Ising model on the bcc lattice, with J₁, J₃ and J₅

The infinite bcc lattice consists of the integer points (x, y, z) with all three coordinates even or all odd, with metric R² = x² + y² + z². Each site has a spin σ = ±1, and H = Σ J σᵢσⱼ, counting each pair once, with couplings labelled by symmetry class.

class | R² | example | pairs per site
1 | 3 | (0,0,0) to (1,1,1) | 4
3 | 8 | (0,0,0) to (2,2,0) | 6
5 | 12 | (0,0,0) to (2,2,2) | 4

Bound the ground-state energy per site, E₀, for (J₁, J₃, J₅) = (−4, 1, 1), (6, 2, 1), (−5, 3, −2) and (2, 1, 1).

With spatial averages C = ⟨σᵢσⱼ⟩, the energy per site is E = 4J₁C₁ + 6J₃C₃ + 4J₅C₅. An inequality that holds in every state of a small cluster can be averaged over all the cluster's symmetry images. That makes it a linear constraint on these moments in any configuration, periodic or not. Below, a, b, c, … are the values on a cluster's sites, in order, and brackets give the classes of their pairs. Each step adds a constraint that the last optimum violates, and minimizes E again. The steps were picked from a wider search, with the final certificate known.

For (−4, 1, 1), E = −16C₁ + 6C₃ + 4C₅. Term by term, E ≥ −26 at the moments (C₁, C₃, C₅) = (1, −1, −1).
On the triangle a (0,0,0), b (2,2,0), c (1,1,1) [ac, bc in class 1; ab in 3], ⟨(a+b−c)²⟩ = 3 − 4C₁ + 2C₃ ≥ 1, as the sum is odd, so L₁ = 1 − 2C₁ + C₃ ≥ 0. It was −2 at the last optimum; now linear programming gives E ≥ −14 at (1, 1, −1).
On the straight row a (0,0,0), b (1,1,1), c (2,2,2) [ab, bc in 1; ac in 5], (a−b+c)² ≥ 1 gives L₂ = 1 − 2C₁ + C₅ ≥ 0. It was −2; now E ≥ −10 at (0, −1, −1).
On (2,0,0), (0,2,0), (0,0,2) [all pairs in class 3], (a+b+c)² ≥ 1 gives L₃ = 1 + 3C₃ ≥ 0. It was −2; now E ≥ −26/3 at (1/3, −1/3, −1/3).
On the centred tetrahedron a (0,0,0), b (2,2,0), c (1,1,1), d (2,0,2), e (0,2,2) [ac, bc, cd, ce in 1; ab, ad, ae, bd, be, de in 3], ⟨(a+b−c+d+e)²⟩ = 5 − 8C₁ + 12C₃ ≥ 1, so L₄ = 1 − 2C₁ + 3C₃ ≥ 0. It was −2/3; now E ≥ −8 at (1/2, 0, 0).
The certificate is E + 8 = 3L₁ + 4L₂ + L₄, in which no term is negative. From above, a search of periodic cells suggests σ = −1 only where x − z ≡ 0, 2 mod 8 (4-site cell). Per cell 4 of 16, 12 of 24 and 8 of 16 pairs are antiparallel, which matches the optimum, so E₀ = −8.
Relative to the ordering energy (a uniformly random configuration’s energy minus this one’s), 8, the gap went 225%, 75%, 25%, 8.3%, 0, and dropping one constraint reopens it to 25% (L₁), 75% (L₂) or 8.3% (L₄). For general couplings the multipliers are −3J₁ − 3J₃ − 6J₅ on L₁, 4J₅ on L₂ and J₁ + 3J₃ + 2J₅ on L₄. Varying J₅ alone, the proof holds for 1/2 ≤ J₅ ≤ 3/2. Below 1/2 the structure is beaten by σ = +1 everywhere, with moments (1, 1, 1). Above 3/2 it is beaten by σ = −1 only where z ≡ 0, 1 mod 4 (4-site cell, B11 order), with moments (0, −1/3, −1).

For (6, 2, 1), E = 24C₁ + 12C₃ + 4C₅. With L₁ to L₄, E ≥ −32 at (−1, −1/3, −1).
On the sites of L₁, (a+b+c)² ≥ 1 gives L₅ = 1 + 2C₁ + C₃ ≥ 0. It was −4/3; now E ≥ −16 at (−1, 1, −1).
On the sites of L₂, (a+b+c)² ≥ 1 gives L₆ = 1 + 2C₁ + C₅ ≥ 0. It was −2; now E ≥ −40/3 at (−1/3, −1/3, −1/3).
On the sites of L₄, ⟨(a+b+c+d+e)²⟩ = 5 + 8C₁ + 12C₃ ≥ 1, so L₇ = 1 + 2C₁ + 3C₃ ≥ 0. It was −2/3; now E ≥ −12 at (−1/2, 0, 0).
The certificate is E + 12 = 6L₅ + 4L₆ + 2L₇. Take σ = −1 only where 3x − z ≡ 0, 2 mod 8 (4-site cell). Per cell 12 of 16, 12 of 24 and 8 of 16 pairs are antiparallel, which matches the optimum, so E₀ = −12.
Relative to the ordering energy, 12, the gap went 167%, 33%, 11%, 0, and dropping one constraint reopens it to 33% (L₅), 33% (L₆) or 11% (L₇). The simpler choice of σ = −1 only where x ≡ 0 mod 2 (2-site cell, B2 order) has moments (−1, 1, 1), so the certificate's nonzero term is L₇ = 2, and it lies 2·2 = 4 above the lower bound.

For (−5, 3, −2), E = −20C₁ + 18C₃ − 8C₅. With L₁ to L₇, E ≥ −18 at (1/2, 0, 1).
On a (0,0,0), b (2,0,0), c (2,2,0), d (−1,1,1), e (1,1,1), f (0,2,2) [ad, ae, be, ce, df, ef in 1; ab, bc, de in a further class 2, with R² = 4; ac, af, cf in 3; bd, cd in a further class 4, with R² = 11; bf in 5], ⟨(a−b+c−2d−e+2f)²⟩ = 12 − 18C₁ + 10C₃ − 4C₅, so L₈ = 6 − 9C₁ + 5C₃ − 2C₅ ≥ 0. It was −1/2; now E ≥ −294/17 at (7/17, −1/17, 1).
On a (2,0,0), b (0,2,0), c (2,2,0), d (1,−1,1), e (−1,1,1), f (1,1,1), g (0,0,2) [ad, af, be, bf, cf, dg, eg, fg in 1; ac, bc, df, ef in 2; ab, ag, bg, de in 3; ae, bd, cd, ce in 4; cg in 5], ⟨(c+d+e+f−a−b−g)²⟩ = 7 − 12C₁ + 8C₃ − 2C₅ ≥ 1, so L₉ = 3 − 6C₁ + 4C₃ − C₅ ≥ 0. It was −12/17; now E ≥ −78/5 at (1/5, −1/5, 1).
On a (0,0,0), b (2,0,0), c (0,2,0), d (1,−1,1), e (−1,1,1), f (1,1,1), g (0,0,2), k (2,2,2), add these lines, whose means follow the arrows:
  −(bd + bf + ce + cf + dg + eg + fg + fk) − 2(ad + ae) → −12C₁
  2(bk + ck) + bc + bg + cg + de + gk → 9C₃
  −6ak → −6C₅
  df + ef − (ab + ac) → 0, in class 2
  dk + ek − (be + cd) → 0, in class 4
Over 2⁸ states the least sum is −9, so L₁₀ = 3 − 4C₁ + 3C₃ − 2C₅ ≥ 0. It was −2/5; now E ≥ −14 at (2/7, −1/7, 5/7).
The certificate is E + 14 = 2L₄ + 4L₁₀. Take σ = −1 only where x − z ≡ 0 mod 4 (2-site cell). Per cell 4 of 8, 8 of 12 and 0 of 8 pairs are antiparallel, and the moments are (0, −1/3, 1), so E₀ = −14.
Relative to the ordering energy, 14, the gap went 29%, 24%, 11%, 0, and dropping one constraint reopens it to 4.8% (L₄) or 11% (L₁₀). The simpler choice of σ = +1 everywhere has moments (1, 1, 1), so the certificate's nonzero term is L₄ = 2, and it lies 2·2 = 4 above the lower bound.

For (2, 1, 1), E = 8C₁ + 6C₃ + 4C₅. With L₁ to L₁₀, E ≥ −6 at (0, −1/3, −1).
The certificate is E + 6 = 2L₆ + 2L₇ + 2(1 + C₅). Take σ = −1 only where z ≡ 0, 1 mod 4 (4-site cell, B11 order). Per cell 8 of 16, 16 of 24 and 16 of 16 pairs are antiparallel, which matches the optimum, so E₀ = −6.
Relative to the ordering energy, 6, dropping one constraint reopens the gap to 33% (L₆). Dropping just L₇ costs nothing. As C₃ = −1/3 − (1/3)L₆ + (1/3)L₇ + (1/3)(1 + C₅), any configuration within ε of E₀ has −1/3 − (1/6)ε ≤ C₃ ≤ −1/3 + (1/6)ε.

The searches whose results were kept took 1 s.